Exactly solvable pieces for the spin-1 Heisenberg model on a 4/9-depleted body-centred cubic lattice, J = (1, 3/4, 1/2)

Spins 1 sit on an infinite body-centred cubic lattice with 4/9 of its sites removed. Its 3D cell has five sites (A, B1, B2, C1, C2), and B1(−1,0,0) is B1 shifted by (−1,0,0) cells. Each cell's nine bonds form three symmetry classes:
class 1, J₁ = 1: A–B1, A–B1(−1,0,0), A–B1(0,1,0), A–B2, A–B2(1,0,0), A–B2(0,−1,0) (making sheets)
class 2, J₂ = 3/4: A–C1, A–C2(0,0,1) (making three-site paths)
class 3, J₃ = 1/2: C1–C2 (making dimers)
H = Σ J Sᵢ·Sⱼ counts each bond once, with ħ = 1. Bound the ground-state energy per site, e.

Decimal bounds are rounded outwards (lower ones down, upper ones up). Gaps and percentages come from the printed numbers.

Let cₖ be the mean of ⟨S·S⟩ over class k. The classes have 6/5, 2/5 and 1/5 bonds per site, so e = (6/5)c₁ + (3/10)c₂ + (1/10)c₃. An operator inequality on a small piece, averaged over its symmetry copies, constrains c₁, c₂ and c₃ in any state. Minimizing e under such constraints gives a lower bound. A piece's sites are numbered as listed, and a sum of spins shares its letter with its quantum number.

Single bonds allow −2 ≤ c₁, c₂, c₃ ≤ 1, so e ≥ −16/5, with the optimum c = (−2, −2, −2).

Stars.
(a) On the two-arm star {C1, A, C2}, K = S₂+S₃ and T = S₁+K give S₁·K = (1/2)T(T+1) − (1/2)K(K+1) − 1, with minimum −3 at (K, T) = (2, 1) (next −2 at (1, 0), then −1 at (1, 1) and (2, 2)). Its bonds 1–2 (class 2) and 1–3 (class 3) give c₂ + c₃ ≥ −3, which the last optimum's −4 violates.
(b) On the six-arm star {A, B1, B2, B1(−1,0,0), B1(0,1,0), B2(1,0,0), B2(0,−1,0)}, K = S₂+…+S₇ and T = S₁+K give S₁·K = (1/2)T(T+1) − (1/2)K(K+1) − 1, with minimum −7 at (K, T) = (6, 5) (next −6 at (5, 4), then −5 at (4, 3)). Its six bonds of class 1 give 6c₁ ≥ −7, which the last optimum's −12 violates.
(c) On the eight-arm star {A, B1, B2, C1, B1(−1,0,0), B1(0,1,0), B2(1,0,0), B2(0,−1,0), C2(0,0,1)}, K = S₂+…+S₉ and T = S₁+K give S₁·K = (1/2)T(T+1) − (1/2)K(K+1) − 1, with minimum −9 at (K, T) = (8, 7) (next −8 at (7, 6), then −7 at (6, 5)). Its bonds 1–2, 1–3, 1–5, 1–6, 1–7, 1–8 (class 1) and 1–4, 1–9 (class 2) give 6c₁ + 2c₂ ≥ −9, which the last optimum's −16 violates.
By (a), (b) and (c), e = (1/10)(c₂ + c₃) + (1/10)(6c₁) + (1/10)(6c₁ + 2c₂) ≥ −3/10 − 7/10 − 9/10 = −19/10, now at c = (−7/6, −1, −2).

Complete multipartite pieces.
(d) On the square {A, A(1,0,0), B1, B2(1,0,0)} (opposite corners first), K = S₁+S₂, L = S₃+S₄ and T = K+L give K·L = (1/2)T(T+1) − (1/2)L(L+1) − (1/2)K(K+1), with minimum −6 at (K, L, T) = (2, 2, 0) (next −5 at (2, 2, 1)). Its four bonds of class 1 give 4c₁ ≥ −6, which the last optimum's −14/3 satisfies.
They gain nothing, as c = (−7/6, −1, −2) still satisfies the one inequality kept for these pieces.

Trial states give upper bounds.
Put B1, B2 and C1 down and A and C2 up, reversing with each step along the third axis. Then 6 of 6, 2 of 2 and 1 of 1 bonds are antiparallel, so c = (−1, −1, −1) and e ≤ −8/5 = −1.6.
On each antiparallel bond, with i up and j down, now apply exp(−2iθ SˣᵢSʸⱼ), and write s = sin θ, u = cos θ. These gates commute, and a partner of spin S shortens a site's mean spin by u^(2S). Summing 2S over a site's partners gives m = 16 (A), 6 (B1, B2) and 4 (C1, C2). With g = uᵐ⁻¹, a gated bond's ⟨S·S⟩ is multiplied by gᵢgⱼ + s(gᵢ + gⱼ):
  c₁ = −u²⁰ − su⁵ − su¹⁵
  c₂ = −u¹⁸ − su³ − su¹⁵
  c₃ = −u⁶ − 2su³
At s = 0.1, c ≈ (−1.09464, −1.10476, −1.16731) and e ≤ −1.7617.

Each row keeps the pieces above it, except in the last column. Gaps run from the exact fractions above to the −1.7617 of the gated state, relative to its magnitude.
pieces added | inequalities kept for these pieces (the strongest for each left side) | e ≥ | gap | e ≥ from these and single bonds
single bonds | 6 | −3.2000 | 82% | −3.2000
stars | 7 | −1.9000 | 7.9% | −1.9000
complete multipartite pieces | 1 | −1.9000 | 7.9% | −2.6000
The last column also rests on:
  for complete multipartite pieces, e = (3/10)c₂ + (1/10)c₃ + (3/10)(4c₁) ≥ −3/5 − 1/5 − 9/5 = −13/5
Of the inequalities kept in all rows together, four aren't printed above, as no bound in the table needs them.

So −1.9000 ≤ e ≤ −1.7617. The gated state leaves slack 0.7279 in (a), 0.4322 in (b) and 0.2226 in (c). Multiplied by 1/10, 1/10 and 1/10, that is 53%, 31% and 16% of the gap of 0.1383. With e ≤ −1.7617, the inequalities above force −1.167 ≤ c₁ ≤ −0.936; −1.692 ≤ c₂ ≤ −0.539; c₃ ≤ −0.617.

Varying J₂ alone also uses:
  2c₁ + 2c₂ ≥ −5, from equal weights on the four-arm star {A, B1, B2, C1, C2(0,0,1)}
The bound is then a broken line:
J₂ | optimal c | e ≥
0 to 5/4 | (−7/6, −1, −2) | −8/5 − (2/5)J₂
5/4 to 2 | (−1, −3/2, −3/2) | −27/20 − (3/5)J₂